The ground-state spin of Fe₁₂ as a trivalent cage of 2 triangles and 6 pentagons

All 12 sites are Fe³⁺ (s = 5/2). H = Σ J Sᵢ·Sⱼ over 18 bonds (model values, cm⁻¹):
J = 50 on 1–2, 1–3, 2–3, 10–11, 10–12, 11–12
J = 30 on 1–6, 2–8, 3–4, 4–5, 4–9, 5–6, 5–11, 6–7, 7–8, 7–12, 8–9, 9–10
Without diagonalizing, which total spin from 0 to 30 has the least energy E(S)? M is the total Sᶻ.

Bounds are rounded outwards (lower ones down, upper ones up). Differences and the percentage come from the printed bounds.

Lieb–Mattis fails on the loop 1–2–3–1, with its 3 antiferromagnetic bonds. A best collinear state turns 2, 3, 5, 7, 9, 10 down and frustrates 1–6, 2–3, 9–10, 11–12, for an energy −4125 + 2×1000 = −2125 and |M| = 0. A matrix-product state certifies E(0) ≤ −3095.8. Any sector with a lower bound above that is out.

Split H − 190M into solvable pieces, whose minima add up to a lower bound. S(A) sums the spins on the sites A, and a ⊗ b → c gives the sizes of two spins and of their sum. M′ is a piece's own M:
  30 S₁·S₆ − 60M′ is least at 5/2 ⊗ 5/2 → 1: 30×(−7.75) − 60×1 = −292.5; likewise S₂·S₈, S₃·S₄, S₅·S₁₁, S₇·S₁₂ and S₉·S₁₀
  30 S₄·S₅ − 65M′ is least at 5/2 ⊗ 5/2 → 2: 30×(−5.75) − 65×2 = −302.5; likewise S₄·S₉, S₅·S₆, S₆·S₇, S₇·S₈ and S₈·S₉
  25 S(1,2,3)² − 130M′ is least at spin 5/2: 25×8.75 − 130×(5/2) = −106.25; likewise S(10,11,12)²
The pieces' fields total 130 + 60 = 190 on 1, 2, 3, 10, 11, 12; 2×65 + 60 = 190 on 4…9. Subtract the squares' s(s+1) terms, 1312.5. The sum is −6×292.5 − 6×302.5 − 2×106.25 − 1312.5 = −5095, so at M = S, E(S) ≥ −5095 + 190S. That reaches −3095.8 at S ≈ 10.52, and excludes S ≥ 11.

A moment bound minimizes ⟨H⟩ requiring only ⟨O†O⟩ ≥ 0 for spin polynomials O of a given degree (at degree 3, scalars and vectors on connected sites), and that S² acts as S(S+1) in the moments used. Optimality adds two facts about a sector's lowest state: ⟨[H, Sᵢ·Sⱼ×Sₖ]⟩ = 0, and ⟨[O, [H, O]]⟩ ≥ 0 for O = Σ c Sᵢ·Sⱼ. Certified bounds on E(S) (costs are for S = 0), with a dash where one wasn't run:
S | multiplets | degree 1 (10 moments, <0.1 s) ≥ | degree 2 (232, 0.2 s) ≥ | + optimality (232, 0.3 s) ≥ | + degree 3 (908, 2 s) ≥ | trial ≤
0 | 1,949,156 | −3694.7 | −3186.9 | −3170.0 | −3131.6 | −3095.8
1 | 5,696,691 | −3680.1 | −3173.5 | −3155.3 | −3119.1 | −3077.2
2 | 9,010,561 | −3650.9 | −3144.7 | −3125.7 | −3090.5 | –
3 | 1.2×10⁷ | −3607.1 | −3100.4 | −3080.7 | – | –
4 | 1.3×10⁷ | −3548.8 | −3040.9 | – | – | –
5 | 1.4×10⁷ | −3475.8 | −2966.1 | – | – | –
6 | 1.5×10⁷ | −3388.3 | −2875.9 | – | – | –
7 | 1.4×10⁷ | −3286.2 | −2770.2 | – | – | –
8 | 1.3×10⁷ | −3169.4 | −2648.5 | – | – | –
9 | 1.1×10⁷ | −3038.1 | – | – | – | –
10 | 9,383,451 | −2892.2 | – | – | – | –
The spins not listed are already excluded.

Degree 1 removes S = 9 and 10; degree 2 removes S = 4 to 8; optimality removes S = 3; degree 3 removes S = 2. E(0) is enclosed to 35.8 cm⁻¹ (1.2% of 3095.8). The bounds don't decide between S = 0 and 1. The trial energy for S = 1 is 18.6 cm⁻¹ above that for 0, and E(1) is enclosed to 41.9.

Uncertified, symmetrized ⟨Sᵢ·Sⱼ⟩ at S = 0 in the last relaxation (trial state in brackets), for one bond of each symmetry class: −3.79 (−3.76) on 1–2, −6.03 (−6.32) on 1–6, −5.05 (−4.62) on 4–5.